Limits on short-range order in an alloy on the square bilayer

The infinite square bilayer consists of the integer points (x, y, z) with z = 0 or 1, with metric R² = x² + y² + z². A fraction θ of the sites hold solute atoms (n = 1), and the rest host atoms (n = 0). Each symmetry class of pairs has a mean P = ⟨nᵢnⱼ⟩ and a Warren–Cowley parameter α = (P − θ²)/(θ − θ²).

class | R² | example | pairs per site
1 | 1 | (0,0,0) to (1,0,0), Δz = 0 | 2
1′ | 1 | (0,0,0) to (0,0,1), Δz = ±1 | 1/2
2′ | 2 | (0,0,0) to (1,1,0), Δz = 0 | 2

Bound α₂′ from both sides, over all arrangements with (θ, α₁, α₁′) = (1/5, 0.75, 0.8), (1/2, −0.1, −1), (1/3, −0.35, −0.2) or (1/5, −0.25, 0.35).

An inequality that holds in every state of a small cluster can be averaged over all the cluster's symmetry images. That makes it a linear constraint on the moments (θ, P₁, P₁′, P₂′) in any configuration, periodic or not. Below, a, b, c, … are the values on a cluster's sites, in order, and brackets give the classes of their pairs. Coexisting domains of periodic structures attain any weighted mean of their moments.

For (1/5, 0.75, 0.8), P = (1 + 4α)/25.
Trivially P₁ ≥ 0, so α₁ ≥ −1/4. Let I be the pure host, with moments (0, 0, 0, 0). Let II be solute atoms only at (0,0,0), (0,1,1), with periods (2,0,0), (0,2,0) (8-site cell), with moments (1/4, 0, 0, 0). The mixture (1/5) I + (4/5) II attains it.
On the pair a (0,0,0), b (1,0,0) [in class 1], L₁ = ⟨b(1−a)⟩ = θ − P₁ ≥ 0.
P₁ = θ − L₁ ≤ 1/5, so α₁ ≤ 1. Let III be the pure solute, with moments (1, 1, 1, 1). The mixture (4/5) I + (1/5) III attains it.

Now fix α₁ = 0.75, so that P₁ = 4/25.
Trivially P₁′ ≥ 0, so α₁′ ≥ −1/4. Let IV be solute atoms only where z ≡ 1 mod 2 (2-site cell), with moments (1/2, 1/2, 0, 1/2). The mixture (13/25) I + (4/25) II + (8/25) IV attains it.
On (0,0,0), (0,0,1) [in class 1′], L₂ = ⟨b(1−a)⟩ = θ − P₁′ ≥ 0.
P₁′ = θ − L₂ ≤ 1/5, so α₁′ ≤ 1. Let V be solute atoms only where x + y ≡ 0 mod 2 (4-site cell), with moments (1/2, 0, 1/2, 1/2). The mixture (19/25) I + (2/25) V + (4/25) III attains it.

Now fix α₁′ = 0.8, so that P₁ = 4/25 and P₁′ = 21/125.
On the right triangle a (0,0,0), b (1,0,0), c (0,1,0) [ab, ac in class 1; bc in 2′], the integer N = b+c−a has ⟨N⟩ = θ and ⟨N²⟩ = 3θ − 4P₁ + 2P₂′, so N(N−1) ≥ 0 gives L₃ = θ − 2P₁ + P₂′ ≥ 0.
P₂′ = 2P₁ + L₃ − θ ≥ 3/25, so α₂′ ≥ 1/2. Let VI be solute atoms only where y + z ≡ 0 mod 2 (4-site cell), with moments (1/2, 1/4, 0, 0). Let VII be solute atoms only where y ≡ 0 mod 2 (4-site cell), with moments (1/2, 1/4, 1/2, 0). The mixture (18/25) I + (8/125) VI + (12/125) VII + (3/25) III attains it.
On (0,0,0), (1,1,0) [in class 2′], L₄ = ⟨a(1−b)⟩ = θ − P₂′ ≥ 0.
P₂′ = θ − L₄ ≤ 1/5, so α₂′ ≤ 1. Let VIII be solute atoms only where x + y + z ≡ 0 mod 2 (4-site cell), with moments (1/2, 0, 0, 1/2). The mixture (19/25) I + (8/125) VIII + (2/125) V + (4/25) III attains it. These bounds on α₂′ span 40% of a lone pair's range, −1/4 to 1. They rule out α₂′ = 0.

For (1/2, −0.1, −1), P = (1 + α)/4, so P₁ = 9/40 and P₁′ = 0.
On the sites of L₃, (a+b+c−1)(a+b+c−2) ≥ 0 gives L₅ = 1 − 3θ + 2P₁ + P₂′ ≥ 0.
P₂′ = 3θ + L₅ − 1 − 2P₁ ≥ 1/20, so α₂′ ≥ −4/5. The mixture (1/10) VIII + (9/10) VI attains it.
P₂′ = θ − L₄ ≤ 1/2, so α₂′ ≤ 1. The mixture (11/20) VIII + (9/20) IV attains it. These bounds on α₂′ span 90% of a lone pair's range, −1 to 1.

For (1/3, −0.35, −0.2), P = (1 + 2α)/9, so P₁ = 1/30 and P₁′ = 1/15.
On the square a (0,0,0), b (1,0,0), c (0,1,0), d (1,1,0) [ab, ac, bd, cd in 1; ad, bc in 2′], N = a+b+c+d has ⟨N⟩ = 4θ and ⟨N²⟩ = 4θ + 8P₁ + 4P₂′, so (N−1)(N−2) ≥ 0 gives L₆ = 1 − 4θ + 4P₁ + 2P₂′ ≥ 0.
P₂′ = (4θ + L₆ − 1 − 4P₁)/2 ≥ 1/10, so α₂′ ≥ −1/20. Let IX be solute atoms only at (0,0,0), (0,0,1), with periods (2,0,0), (0,2,0) (8-site cell), with moments (1/4, 0, 1/4, 0). The mixture (2/5) II + (4/15) IX + (1/5) VIII + (2/15) VI attains it.
P₂′ = θ − L₄ ≤ 1/3, so α₂′ ≤ 1. The mixture (11/30) I + (8/15) VIII + (1/15) V + (1/30) III attains it. These bounds on α₂′ span 70% of a lone pair's range, −1/2 to 1.

For (1/5, −0.25, 0.35), P = (1 + 4α)/25, so P₁ = 0 and P₁′ = 12/125.
Trivially P₂′ ≥ 0, so α₂′ ≥ −1/4. The mixture (1/5) I + (52/125) II + (48/125) IX attains it.
P₂′ = θ − L₄ ≤ 1/5, so α₂′ ≤ 1. The mixture (3/5) I + (26/125) VIII + (24/125) V attains it. These bounds on α₂′ span 100% of a lone pair's range, −1/4 to 1.

The searches whose results were kept took under 0.01 s, with candidate clusters and inequalities already listed.